18 free fermions in a polyomino of 16 squares

· · A · · ·
· B C D E F
· G H I J ·
K L M · · ·
N O P · · ·

A to P are unit squares. Spinless fermions fill the lowest 18 levels λₙ of the continuum −∇² in their union, which has hard walls. Bound each level and the total energy. What would spin change?

Bounds are rounded outwards (lower ones down, upper ones up). Gaps and percentages come from the printed bounds.

With area 16, the Li–Yau bound on the sum is 2π×18²/16 ≥ 127.2. Cutting the region into rectangles, and freeing each side that isn't entirely wall, lowers every level. A rectangle's levels are π² times the sum of (half-waves/length)² along x and y:

piece | size | hard on | levels/π²
A | 1×1 | left, right, top | 1 + (1/2)² = 5/4; too high: 1 + (3/2)² = 13/4
BCGH | 2×2 | left | (1/4)² + 0 = 1/16; (1/4)² + (1/2)² = 5/16; (3/4)² + 0 = 9/16; (3/4)² + (1/2)² = 13/16; (1/4)² + 1 = 17/16; (3/4)² + 1 = 25/16; (5/4)² + 0 = 25/16; too high: (5/4)² + (1/2)² = 29/16
DEIJ | 2×2 | bottom, top | 0 + (1/2)² = 1/4; (1/2)² + (1/2)² = 1/2; 0 + 1 = 1; (1/2)² + 1 = 5/4; 1 + (1/2)² = 5/4; too high: 1 + 1 = 2
F | 1×1 | right, bottom, top | (1/2)² + 1 = 5/4; too high: (3/2)² + 1 = 13/4
KLMNOP | 3×2 | left, right, bottom | (1/3)² + (1/4)² = 25/144; (2/3)² + (1/4)² = 73/144; (1/3)² + (3/4)² = 97/144; (2/3)² + (3/4)² = 145/144; 1 + (1/4)² = 17/16; 1 + (3/4)² = 25/16; too high: (1/3)² + (5/4)² = 241/144

Hard partitions raise every level:

piece | size | levels/π²
A, F | 1×1 | 1 + 1 = 2; too high: 1 + 2² = 5
BCDEGHIJ | 4×2 | (1/4)² + (1/2)² = 5/16; (1/2)² + (1/2)² = 1/2; (3/4)² + (1/2)² = 13/16; (1/4)² + 1 = 17/16; (1/2)² + 1 = 5/4; 1 + (1/2)² = 5/4; (3/4)² + 1 = 25/16; (5/4)² + (1/2)² = 29/16; 1 + 1 = 2; too high: (1/4)² + (3/2)² = 37/16
KLMNOP | 3×2 | (1/3)² + (1/2)² = 13/36; (2/3)² + (1/2)² = 25/36; (1/3)² + 1 = 10/9; 1 + (1/2)² = 5/4; (2/3)² + 1 = 13/9; 1 + 1 = 2; (4/3)² + (1/2)² = 73/36; too high: (1/3)² + (3/2)² = 85/36

Crouzeix–Raviart levels μₙ on triangles of diameter at most h give 1/λₙ ≤ 1/μₙ + (0.1893h)² (Liu). This proves λ₂₀ ≥ 21.2, which lets the Lehmann–Goerisch method turn 19 piecewise polynomial Ritz functions into lower bounds. Level by level, there are four lower bounds and two upper ones:

n | ≥ cut | ≥ enclosing 6×5 box | ≥ Liu | ≥ Lehmann | ≤ Ritz | ≤ partitioned
1 | 0.61 | 0.66 | 2.12 | 2.1479 | 2.1480 | 3.09
2 | 1.71 | 1.49 | 3.08 | 3.1092 | 3.1093 | 3.57
3 | 2.46 | 1.85 | 4.40 | 4.4345 | 4.4346 | 4.94
4 | 3.08 | 2.67 | 5.97 | 6.0256 | 6.0257 | 6.86
5 | 4.93 | 2.86 | 6.94 | 7.0122 | 7.0123 | 8.02
6 | 5.00 | 3.82 | 7.64 | 7.7377 | 7.7378 | 10.49
7 | 5.55 | 4.04 | 9.29 | 9.4188 | 9.4189 | 10.97
8 | 6.64 | 4.64 | 10.22 | 10.3552 | 10.3553 | 12.34
9 | 8.01 | 4.78 | 11.33 | 11.4585 | 11.4586 | 12.34
10 | 9.86 | 5.96 | 11.81 | 11.9545 | 11.9546 | 12.34
11 | 9.93 | 6.02 | 12.41 | 12.5814 | 12.5816 | 14.26
12 | 10.48 | 6.59 | 13.37 | 13.5599 | 13.5601 | 15.43
13 | 10.48 | 7.24 | 14.02 | 14.2188 | 14.2190 | 17.89
14 | 12.33 | 7.41 | 14.91 | 15.1590 | 15.1592 | 19.74
15 | 12.33 | 7.93 | 16.97 | 17.2652 | 17.2655 | 19.74
16 | 12.33 | 8.43 | 17.55 | 17.8388 | 17.8396 | 19.74
17 | 12.33 | 8.78 | 17.57 | 17.8581 | 17.8588 | 19.74
18 | 15.42 | 10.14 | 19.30 | 19.6169 | 19.6209 | 20.02

Below, bracketing sums the cut and partitioned columns, and the finer Liu row and the last row sum theirs. The other rows are separate runs. Rows with a polynomial degree use Lehmann–Goerisch and Ritz, on meshes that are plain or graded towards the re-entrant corners. Liu's totals are compared with the last upper bound.

method | size | total ≥ | total ≤ | gap/upper | time
bracketing | 5 and 4 pieces | 143 | 232 | 38% | –
Liu, h = 0.50 | 362 edges | 166.7 | – | 17% | 90 ms
Liu, h = 0.13 | 6056 edges | 198.9 | – | 1.4% | 1.2 s
degree 2 | 107 functions | no bound, as Ritz value 19 is 23.44 | 214.7 | – | 10 ms
degree 3 | 256 functions | 196.5 | 202.9 | 3.2% | 40 ms
degree 3, graded | 766 functions | 199.1 | 202.3 | 1.6% | 0.1 s
degree 5, graded | 3646 functions | 201.7522 | 201.7598 | 0.0038% | 0.5 s

With spin ½, the 18 particles can share orbitals.

up, down | lower | upper | share of the polarized energy
17, 1 | 184.28 | 184.29 | 91%
16, 2 | 169.53 | 169.54 | 84%
15, 3 | 156.13 | 156.14 | 77%
14, 4 | 144.89 | 144.90 | 72%
13, 5 | 136.74 | 136.75 | 68%
12, 6 | 130.26 | 130.27 | 65%
11, 7 | 126.12 | 126.13 | 63%
10, 8 | 123.89 | 123.90 | 61%
9, 9 | 123.39 | 123.41 | 61%